Saturation field of competing exchange on a planar tiling (3³.6; 3.6³), J = (−1, 0.4, 0.4)

Spins 1/2 sit on an infinite planar tiling with the polygons (3³.6; 3.6³) around its vertices. Its 2D cell has twelve sites (A1 to A6, B1 to B6), and A3(−1,0) is A3 shifted by (−1,0) cells. Each cell's 24 bonds form three symmetry classes:
class 1, J₁ = −1: A1–B1, A1–B2, A2–B2, A2–B6, A3–B3, A3–B4, A4–B1, A4–B6, A5–B4, A5–B5, A6–B3, A6–B5 (making hexagons)
class 2, J₂ = 0.4: A1–A3(−1,0), A1–A5(−1,1), A2–A3, A2–A6(−1,1), A4–A5, A4–A6(−1,0) (making hexagons)
class 3, J₃ = 0.4: B1–B2, B1–B6, B2–B6, B3–B4, B3–B5, B4–B5 (making triangles)
H = Σ J Sᵢ·Sⱼ − h Σ Sᶻᵢ counts each bond once, with ħ = 1. Bound h*, the least h at which the fully polarized state is a ground state.

Bounds are rounded outwards (lower ones down, upper ones up), and a tiny safety margin can shift even round values. Gaps come from the printed bounds.

Let p₁, p₂, p₃ average the singlet projector Π = 1/4 − S·S by class, and n average ν = 1/2 − Sᶻ. A cell's energy exceeds the polarized state's by 12p₁ − 2.4 p₂ − 2.4 p₃ + 12hn. Since 0 ≤ Πᵢⱼ ≤ νᵢ + νⱼ, and the antiferromagnetic couplings sum to 0.8 at A1 and 0.8 at B1, h* ≤ 0.8.

Give a magnon, or one flipped spin, the amplitudes u = 3, 3, −3, 3, −3, −3, 2, 2, −2, −2, −2, 2 on A1, A2, A3, A4, A5, A6, B1, B2, B3, B4, B5, B6 in every cell. A bond's Π is then (Δu)²/2, and by class Σ(Δu)² is 12 × 1² = 12, 6 × 6² = 216 and 0. So h* ≥ (−12 + 0.4 × 216)/(2 × 78) = 31/65 > 0.476.

This optimized state lies below the polarized one for h under its entry, by interval arithmetic.
state | h* ≥
one magnon, with Bloch phases (0°, 0°) per cell | 0.477
A search for compact bound states of two, three or four magnons found none that beats one magnon.

Spread the coefficients of 12p₁ − 2.4 p₂ − 2.4 p₃ + 12hn over a cluster to make an operator W, perhaps with added terms whose weights cancel over equivalent places. If W ≥ 0, then summing its symmetry copies shows that no state lies below the polarized one, so h* ≤ h. Here is one of 12 clusters tried with tuned weights, the best trade-off of bound and simplicity in its size range:
I, A1 with its four neighbours: A1, B1, B2, A3(−1,0), A5(−1,1)
The table has the best h at which a search by Newton's method certified each, to 0.001, with the number of free weights in brackets.
cluster | sites | equal weights | tuned weights | added pair terms | added three-site terms | gap relative to 0.477 | seconds
I | 5 | 0.501 | 0.478 (1) | none free | none free | 0.21% | 0.3

At h = 0.48, number the sites of I from 1 to 5 and share out these weights evenly:
Π, class 1, total 12: 12 over 1–2, 1–3
Π, class 2, total −2.4: −2.4 over 1–4, 1–5
Π, class 3, total −2.4: −2.4 over 2–3
ν, A sites, total 2.88: 0.48 over 1; 2.4 over 4, 5
ν, B sites, total 2.88: 2.88 over 2, 3
With 1 to 5 flipped spins, W's lowest levels are 0.0066, 0.66, 1.8, 3.5, 5.8. Interval Cholesky factorization proves W ≥ 0.0065 outside the polarized state, where it vanishes, so h* ≤ 0.48. The table's 0.478 comes from a separate certificate at that h, with the weights tuned to seven decimals.

The best upper bound is the table's entry for I with tuned weights, whose certificate isn't printed. So 0.477 ≤ h* ≤ 0.478. The two sides are only 0.001 apart.